Temple's bound with a proved gap for a 16-site piece of the square lattice in the Hubbard model

The sites, with one orbital each, lie on a square grid:

         1   2
 3   4   5   6   7   8
 9  10  11  12  13  14
        15  16

The 22 nearest-neighbour bonds are 1–2, 3–4–5–6–7–8, 9–10–11–12–13–14, 15–16, 1–5, 2–6, 3–9, 4–10, 5–11, 6–12, 7–13, 8–14, 11–15 and 12–16. The Hamiltonian is H = −t Σ hᵢⱼ + U Σ nᵢ↑nᵢ↓, where hᵢⱼ = Σσ (c†ᵢσ cⱼσ + h.c.) hops along a bond. Here t = 1 and U = 6, so energies are in units of t.

With five electrons and total spin 3/2, this finite lattice model has 24,752 multiplets, with energies E₀ ≤ E₁ ≤ …. We bound E₀ from both sides, using only products of the Hamiltonian with vectors.

Bounds are rounded outwards: lower ones (including Temple's ρ) down, and upper ones (the mean energies) up. Differences and percentages come from the printed numbers.

Temple's inequality says that a state with mean energy m and variance σ² gives E₀ ≥ m − σ²/(ρ − m), provided that m < ρ ≤ E₁. It follows from ⟨(H − E₀)(H − ρ)⟩ ≥ 0. A Ritz value for E₁ is an upper bound, so it can't serve as ρ. But the repulsion is positive, so no level Eⱼ falls as U grows, and at U = 0 all are known. The one-electron levels are ±3.0953, ±2.2840, ±1.7508, ±1.7376, ±0.7853, ±0.5227, ±0.3557 and ±0.3185. Listing their occupations from the lowest up, the free quartets begin:

level | occupations | energy
E₀ | 2111 | −11.9630
E₁ | 1211 | −11.1517
E₂ | 21101 | −11.0107
E₃ | 21011 | −10.9975
E₄ | 211001 | −10.7481
E₅ | 210101 | −10.7349

The free E₁ gives ρ = −11.152, but at U = 6 the best trial state has m = −11.099374, which is above it. So start from E₄ ≥ −10.749 and raise U in steps, with the start and the steps planned from the numerical low spectrum up to the final U. Eⱼ ≥ x means that at most j levels lie below x, so finding i of them in a window under x leaves at most j − i below the window, there and at all larger U. Residuals verify each value to 10⁻⁴ (0.3 s in all, without the planning).

U | known | eigenvalues found below that | conclusion
0.95 | E₄ ≥ −10.749 | −10.7554, −10.7725 | E₂ ≥ −10.773
2 | E₂ ≥ −10.773 | −10.7874 | E₁ ≥ −10.788

So ρ = −10.788 is valid at U = 6, whereas such a chain from E₂ is estimated to end near −11.02. The trial states are Lanczos vectors grown from the free ground quartet, which has Σ⟨nᵢ↑nᵢ↓⟩ = 4×0.00774 + 4×0.00272 + 4×0.01505 + 4×0.04267 = 0.27272, and so m ≈ −11.9630 + 6×0.27272. The tridiagonal matrix begins with −10.33, −0.66, −3.48, −1.58, −2.26 on its diagonal and 2.67, 2.63, 3.56, 4.26 beside it. Lehmann's bound is Temple's for the vector of the same Krylov space that makes it highest. Widths are shares of the 0.773 that m gains in all.

Lanczos steps | m ≥ E₀ | σ² | ρ − m | Temple | width | Lehmann | width
0 | −10.326 | 7.14 | −0.462 | no bound | – | no bound | –
1 | −11.016 | 0.430 | 0.228 | −12.91 | 245% | −12.82 | 233%
2 | −11.077 | 0.110 | 0.289 | −11.46 | 50% | −11.38 | 39%
3 | −11.091 | 0.0333 | 0.303 | −11.21 | 15% | −11.171 | 10%
4 | −11.0969 | 0.0125 | 0.3089 | −11.138 | 5.3% | −11.123 | 3.4%
6 | −11.0990 | 0.00154 | 0.3110 | −11.1040 | 0.65% | −11.1021 | 0.40%
8 | −11.099317 | 0.000308 | 0.311317 | −11.10031 | 0.13% | −11.09987 | 0.072%
10 | −11.099366 | 0.0000512 | 0.311366 | −11.09954 | 0.023% | −11.099459 | 0.012%
12 | −11.099374 | 0.0000098 | 0.311374 | −11.099406 | 0.0041% | −11.099392 | 0.0023%

Taking E₀ ≈ −11.099374, after two steps the upper bound is off by 0.022 and Temple's by 0.36. The inequality allows the admixed states to sit at ρ, 0.311 above E₀, while their typical excitation energy σ²/(m − E₀) is 0.110/0.022 ≈ 5.0. The numerical E₁ ≈ −10.475 in place of ρ would narrow Temple's last bracket by a factor of 2.01. Temple's last bound is −11.099406, and Lehmann's best gives −11.099392 ≤ E₀ ≤ −11.099374. This quartet is nondegenerate, with the next at least 0.311374 higher.